Which of these lower bounds are real? 6 electrons in 7 orbitals of triplet glyoxylic acid

Triplet glyoxylic acid (C₂H₂O₃, SMILES O=CC(=O)O, with its heavy atoms numbered from the left). It lies in the xy plane. Bond lengths in Å: O1–C2 1.24; C2–C3 1.46; C3–O4 1.22. We keep 6 electrons in 7 localized ROHF/6-31G orbitals of the triplet, and freeze the other 32. Filled in the mean field: 1 = σ(C2–C3), 2 = πz(C3–O4). Half filled: 3 = p(O1), 4 = πz*(O1–C2). Empty: 5 = πz*(C2–C3–O4), 6 = σ*(C2–C3), 7 = outer πz(O1–C2–C3). Outer orbitals lie beyond the valence shells.
H = Σ h_pq E_pq + ½ Σ (pq|rs) (E_pq E_rs − δ_qr E_ps), where E_pq = a†_p↑ a_q↑ + a†_p↓ a_q↓. It is defined by its integrals rounded to whole millihartree, with h_pq = h_qp and (pq|rs) = (qp|rs) = (rs|pq). Only the (pq|pq) of at least 1 and the others of size 30 or more are shown.
h11 = −3040, h22 = −2263, h33 = −2021, h44 = −2100, h55 = −1987, h66 = −1949, h77 = −783, h13 = −60, h24 = 84, h25 = 119, h27 = −75, h36 = 102, h47 = 194
(11|11) = 710, (11|22) = 348, (11|33) = 319, (11|44) = 446, (11|55) = 456, (11|66) = 648, (11|77) = 324, (22|22) = 583, (22|33) = 180, (22|44) = 277, (22|55) = 463, (22|66) = 361, (22|77) = 209, (33|33) = 753, (33|44) = 386, (33|55) = 243, (33|66) = 321, (33|77) = 466, (44|44) = 446, (44|55) = 338, (44|66) = 438, (44|77) = 359, (55|55) = 498, (55|66) = 468, (55|77) = 266, (66|66) = 640, (66|77) = 323, (77|77) = 396
(12|12) = 13, (13|13) = 22, (14|14) = 41, (15|15) = 23, (16|16) = 147, (17|17) = 4, (23|23) = 1, (24|24) = 38, (25|25) = 119, (26|26) = 9, (27|27) = 6, (34|34) = 8, (35|35) = 2, (36|36) = 19, (37|37) = 11, (45|45) = 69, (46|46) = 22, (47|47) = 45, (56|56) = 31, (57|57) = 22, (67|67) = 4
(11|13) = 62, (11|24) = −54, (11|25) = −81, (11|36) = −33, (11|47) = −47, (22|13) = 32, (22|16) = −63, (22|24) = 72, (22|25) = 74, (22|36) = −32, (22|45) = 94, (33|13) = −66, (33|16) = 34, (33|24) = −32, (33|36) = 71, (33|45) = −74, (33|47) = −99, (33|57) = 42, (44|16) = 68, (44|24) = −33, (44|45) = −71, (44|47) = −58, (55|13) = 40, (55|16) = −70, (55|25) = −41, (55|36) = −36, (55|45) = 54, (55|57) = −37, (66|13) = 52, (66|24) = −45, (66|25) = −76, (66|36) = −32, (66|47) = −56, (77|24) = −30, (77|45) = −53, (77|47) = −58
(16|25) = 38, (16|45) = −67, (16|57) = 38, (24|25) = 57

Several shortcuts offer a lower bound on the lowest triplet level without proving a gap. The aim is to refute each with a trial state, or else to prove it properly. The exact low levels and their states were computed first, by diagonalization. No proof relies on them, but they were used to pose the problem, and help to choose where to start and when to stop. A ket such as |2uduu00⟩ is the normalized, spin-adapted configuration with those occupations n1, n2, …, where u and d are single electrons that raise and lower the running spin by ½ (Condon–Shortley phases, creators in orbital order). Numbers are shown rounded, so 0.00 need not be exactly zero, and bounds are rounded outwards. Any number whose inputs aren't all shown comes from unrounded values, and a list of the lowest or largest may stop within a tie.

Setting up
E₁ ≤ E₂ ≤ … are the levels of H on the 588 triplet configurations of 6 electrons.
Measure energies from ⟨22uu000|H|22uu000⟩ = −9348. The mean field of |22uu000⟩, F_pq = h_pq + Σ_r n_r [(pq|rr) − ½(pr|rq)], has F11 = −913.5, F22 = −559.5, F33 = −287.5, F44 = −128, F55 = 254.5, F66 = 651.5, F77 = 1070, F13 = 31, F24 = 18, F36 = 37, F45 = −36.5, F47 = −31.5 and F57 = 17, with the rest at most 1.5 in size.
The lowest diagonal energies:
  |22uu000⟩ at 0
  ⟨22u0u00|H|22u0u00⟩ = F55 − F44 + ½(44|44) − (44|55) + ½(34|34) − ½(35|35) + ½(45|45) = 254.5 + 128 + ½·446 − 338 + ½·8 − ½·2 + ½·69 = 305 (πz*(O1–C2) → πz*(C2–C3–O4))
  ⟨2uduu00|H|2uduu00⟩ = F55 − F22 − (22|55) + 1.5(23|23) + ½(25|25) + ½(34|34) − ½(45|45) = 254.5 + 559.5 − 463 + 1.5 + ½·119 + ½·8 − ½·69 = 381.5 (πz → πz*(C2–C3–O4))
  ⟨2uu2000|H|2uu2000⟩ = F44 − F22 + ½(44|44) − (22|44) − ½(23|23) + ½(24|24) + ½(34|34) = −128 + 559.5 + ½·446 − 277 − ½ + ½·38 + ½·8 = 400 (πz → πz*(O1–C2))
  |2u20u00⟩ at 430

A trial state for E₁
Let ψ be the normalized lowest state in a trial space of selected configurations, with the mean μ (an upper bound), the residual r = (H − μ)ψ and the variance σ² = |r|². Select |22uu000⟩, |02uu020⟩, |20uu200⟩ and |u2u0ud0⟩. Their matrix's lower triangle:
  |22uu000⟩: 0
  |02uu020⟩: 147, 2182
  |20uu200⟩: 119, 0, 1095
  |u2u0ud0⟩: −77.4, −47, 0, 1444
Then μ = −26.17 and σ² = 17700. Here ψ = 0.99|22uu000⟩ − 0.11|20uu200⟩ − 0.06|02uu020⟩ + 0.05|u2u0ud0⟩. The trial space holds the lowest configuration and the three that couple to it most. It was picked from eight simple trial spaces, favouring those for which the exact level shows that shortcuts fail. If the first level is E and the second is at least β > μ, then ⟨(H − E)(H − β)⟩ ≥ 0 gives Temple's bound E ≥ μ − σ²/(β − μ), whose last term is the loss.

The shortcuts (none of them proved, with Δ = H_ff − μ)
  (a) Temple's formula with the second Ritz value: β = 1107.4 gives −26.2 − 17700/1134 = −41.8
  (b) Temple's formula with the second diagonal energy: β = 305 gives −26.17 − 17700/331 = −79.6
  (c) Weinstein's μ − σ, as some level lies within σ of μ: −26.2 − √17700 = −159.2
  (d) Second order, doubled for safety, μ − 2 Σ r²/Δ: −26.2 − 2(72²/1061 + 30²/575 + 25²/457 + …) = −55.9
  (e) The line through the lowest configuration's and ψ's variance and mean, at zero variance: −26.17·57800/(57800 − 17700) = −37.7

What could they have missed?
A configuration with coupling r that lies Δ higher should lower a state by the gain √(Δ²/4 + r²) − Δ/2. The gains for ψ add up to 15, as if its residual lay 17700/15 = 1200 above μ, so any β much above 1200 is suspect. But the residual can't warn of a state that ψ barely couples to. Each low configuration, less the gains from those above it:
  |22uu000⟩: 0 − 40 = −40, with 0.99 in ψ
  |22u0u00⟩: 305 − 89 = 216, with r = −2.0
  |2uduu00⟩: 381.5 − 150.7 = 231, with r = −0.46
  |2uu2000⟩: 400 − 309 = 91, with r = 0.25

To second order, E₁ ≈ −41. So try to prove E₁ > −159.2, which takes a lower bound on E₁.

A lower bound on E₁
The bootstrap bounds an operator from below by writing it, at fixed electron number and spin, as a constant plus spin-summed squares |O|² = O†O of combinations of aa, a†a† or a†a (the P, Q and G conditions). Its certificates are checked exactly but not printed. The bootstrap of H itself gives E₁ ≥ −53. Below, S_pq = ½ a†_p σ a_q is a spin density. In |22uu000⟩ the squares add up to 53, with 22 from densities, 17 from spin densities, 9 from hole pairs and the rest from electron pairs. That includes 17 from 405|E_16 + 0.2(n3 − 1) + 0.2E_25 + 0.2E_36 − 0.11E_54 + …|² and 12 from 179|S_25 + 0.8S_16 − 0.2S_77 + 0.2S_36 − 0.2S_52 + …|².

Hence E₁ ≥ −53, which is above −55.9. So (b), (c) and (d) are true.

To second order, E₁ ≈ −41.0. So try to prove E₁ < −37.7, which takes an upper bound on E₁.

Improving the trial state for E₁
Each addition cancels its share of σ², but brings new residuals.
Candidates to add:
  |2uuud00⟩: r = 0.105·148 + 0.991·15 + 0.050·0.67 = 30, Δ = 575, gain 1.6, share 5%
  |2uudu00⟩: r = −0.991·28 + 0.11·19 + 0.050·8.0 = −25, Δ = 457, gain 1.4, share 4%
  |20u2u00⟩ (πz² → πz*(O1–C2) πz*(C2–C3–O4)): r = −0.991·57 − 0.105·150 = −72, Δ = 1061, gain 4.9, share 29%
  |u2ud0u0⟩: r = −0.991·24.5 − 0.065·21 + 0.050·4.7 = −25.4, Δ = 1007, gain 0.64, share 4%
  |u2d0uu0⟩: r = −0.991·38.9 + 0.050·105 + 0.065·47 = −30.2, Δ = 1347, gain 0.68, share 5%
  |u20u020⟩: r = −0.991·27 − 0.0649·78 + 0.050·17.3 = −30.95, Δ = 2066, gain 0.46, share 5%
  |uduuud0⟩ (σ πz → πz*(C2–C3–O4) σ*): r = −0.991·41.6 + 0.050·39 = −39.3, Δ = 1464, gain 1.1, share 9%
  |uduudu0⟩: r = 0.991·29 − 0.050·2 = 29, Δ = 1502, gain 0.56, share 5%
This step's goal is to bring the upper bound on E₁ below −37.8. Steps of up to six configurations were tried, but the best of each size falls short of that. Add all but |u20u020⟩ and |uduudu0⟩, the best six of these for μ. Then μ = −36.07 and σ² = 8570. Choosing by share gives μ = −35.6, σ² = 7550.
The largest |r| are 31 on |u20u020⟩, 29 on |uduudu0⟩ and 26 on |00uu220⟩. Totals above each cut:
  above 30: one configuration, gain 0.46, share 11%
  above 20: seven configurations, gain 2.9, share 51%
  above 10: 20 configurations, gain 4.5, share 78%
This step's goal is to bring the upper bound on E₁ below −37.8. Of the cuts on |r| that were tried (30 and 20), take the highest that meets the goal. Add all above 20, and then any whose new residuals are above it, which takes the trial space from 10 to 18 configurations. Then μ = −39.6 and σ² = 4400.

Hence E₁ ≤ −39.6, which is below −37.7. So (e) is false.

To second order, E₁ ≈ −42.2. So try to prove E₁ < −41.8, which takes an upper bound on E₁.

Improving the trial state for E₁
The largest |r| are 18 on |2200uu0⟩, 16 on |u220u00⟩ and 15 on |00u2u20⟩. This step's goal is to bring the upper bound on E₁ below −41.9. Of the cuts on |r| that were tried (10, 5 and 3), take the highest that meets the goal. Add all above 5, and then any whose new residuals are above it, which takes the trial space from 18 to 61 configurations. Then μ = −41.9 and σ² = 658.

Hence E₁ ≤ −41.9, which is below −41.8. So (a) is false.

Result
So E₁ lies in [−53, −41.9], a window of 11.1.
  (a) −41.8: false, by at least 0.1
  (b) −79.6: true, with at least 26 to spare
  (c) −159.2: true, with at least 106 to spare
  (d) −55.86: true, with at least 2.8 to spare
  (e) −37.74: false, by at least 4.1
Diagonalization gives E₁ = −42.30 and E₂ = 168 (computed). So (b) reached a true bound from a false β.